The magnetization curve of the spin-(1, 1, ½, ½, ½) Heisenberg chain of linked pentagons

Each cell n ∈ ℤ has spins aₙ, bₙ, cₙ, dₙ and fₙ of lengths 1, 1, ½, ½ and ½ (ħ = 1), and

H = H₀ − h Sᶻ_total, with H₀ = Σₙ [−aₙ·bₙ − bₙ·dₙ − dₙ·fₙ − aₙ·cₙ − cₙ·fₙ + fₙ·aₙ₊₁].

Bound M, the ground state's Sᶻ per cell, for h ≥ 0.

Bounds on energies, M and h are rounded outwards (lower ones down, upper ones up). Widths come from the printed bounds.

Let e(h) be the ground-state energy per cell. At h = 0.7, the translates of

K = −a₂·b₂ − b₂·d₂ − d₂·f₂ − a₂·c₂ − c₂·f₂ + f₁·a₂ − 0.7 aᶻ₂ − 0.7 bᶻ₂ − 0.7 cᶻ₂ − 0.7 dᶻ₂ − 1.5 fᶻ₁ + 0.8 fᶻ₂

add up to H. The lowest sectors of K begin at −4.229 for total Sᶻ = 1 (30 states), −4.617 for 2 (17), −4.598 for 3 (6) and −4.45 for 4 (1). So e(0.7) ≥ −4.617.

Below, L ≤ e comes in the same way from clusters of up to nine spins, with optimized weights. These are separate certificates, which are not printed, and L(0.7) = −4.571 improves on the bound from K. A matrix-product state with ⟨H₀⟩ ≤ ε and magnetization m (both rounded safely) gives e ≤ U = ε − hm, rounded up. Reversing all spins shows that M ≥ 0 for h > 0. A ground state at h is a trial state at h′, so (h′ − h)M ≤ U(h) − L(h′), and the best h′ on each side gives the last column. A cluster certificate proves M = 3.5 for h > 0.903.

h | ε | m | U | L | proved M
0 | −3.2187 | 0 | −3.2187 | −3.258 | within ±0.75
0.1 | −3.1749 | 0.8462 | −3.2595 | −3.293 | 0.01 to 1.53
0.2 | −3.0649 | 1.5931 | −3.3835 | −3.412 | 0.90 to 2.15
0.3 | −2.939 | 2.1035 | −3.57 | −3.598 | 1.58 to 2.50
0.4 | −2.7999 | 2.5 | −3.7999 | −3.824 | 2.01 to 2.58
0.5 | −2.7999 | 2.5 | −4.0499 | −4.07 | 2.25 to 2.61
0.6 | −2.7999 | 2.5 | −4.2999 | −4.322 | 2.37 to 2.72
0.7 | −2.6958 | 2.6524 | −4.5524 | −4.571 | 2.42 to 3.00
0.8 | −2.4566 | 2.9716 | −4.8338 | −4.853 | 2.62 to 3.18
0.9 | −2.058 | 3.4355 | −5.1499 | −5.1515 | 2.96 to 3.5
1 | −2 | 3.5 | −5.5 | −5.5 | 3.5

The trial states stay at m ≈ 5/2 (5/7 of saturation) from h = 0.4 to 0.6, but with U − L up to 0.0241 there, M is held only loosely. The trial state at h = 0.4 has, averaged over n, ⟨aᶻₙ⟩ = 0.725, ⟨bᶻₙ⟩ = 0.913, ⟨cᶻₙ⟩ = 0.412, ⟨dᶻₙ⟩ = 0.446, ⟨fᶻₙ⟩ = 0.004, ⟨aₙ·bₙ⟩ = 0.940, ⟨bₙ·dₙ⟩ = 0.487, ⟨dₙ·fₙ⟩ = 0.127, ⟨aₙ·cₙ⟩ = 0.472, ⟨cₙ·fₙ⟩ = 0.138 and ⟨fₙ·aₙ₊₁⟩ = −0.636.

At h = 0.5, the rows 0.3 and 0.7 give (−3.598 + 4.0499)/0.2 ≤ M ≤ (−4.0499 + 4.571)/0.2. That interval depends on the cluster (a run of sites in the order a₁, b₁, c₁, d₁, f₁, a₂, …) as follows. The row f₁…f₂ beats the −4.617 of K on the same cluster, because K has simple weights in place of the optimal ones.

best of up to three clusters of each length, by the sum of both L | L(0.3) | L(0.7) | M(0.5) | width, as a part of saturation | time
f₁…f₂ | −3.682 | −4.589 | 1.83 to 2.70 | 25% | 0.09 s
d₁…f₂ | −3.637 | −4.584 | 2.06 to 2.68 | 18% | 0.2 s
c₁…f₂ | −3.607 | −4.58 | 2.21 to 2.66 | 13% | 0.3 s
first table (up to 9 spins) | −3.598 | −4.571 | 2.25 to 2.61 | 10% | 0.9 s

The rounded table can't prove an exactly flat plateau, but it limits how wide one can be. A state of magnetization M has ⟨H₀⟩ ≥ L + hM for every row of the first table. To be a ground state it must lie at or below every trial energy, which is possible only between the fields listed here for chosen values of M.

M | ⟨H₀⟩ ≥ | lowest h | highest h
1/2 | −3.243 | 0 | (−3.0649 + 3.243)/(1.5931 − 0.5) ≤ 0.17
3/2 | −3.112 | (−3.112 + 3.1749)/(1.5 − 0.8462) ≥ 0.09 | (−2.939 + 3.112)/(2.1035 − 1.5) ≤ 0.29
5/2 | −2.82 | (−2.82 + 2.939)/(2.5 − 2.1035) ≥ 0.30 | (−2.4566 + 2.82)/(2.9716 − 2.5) ≤ 0.78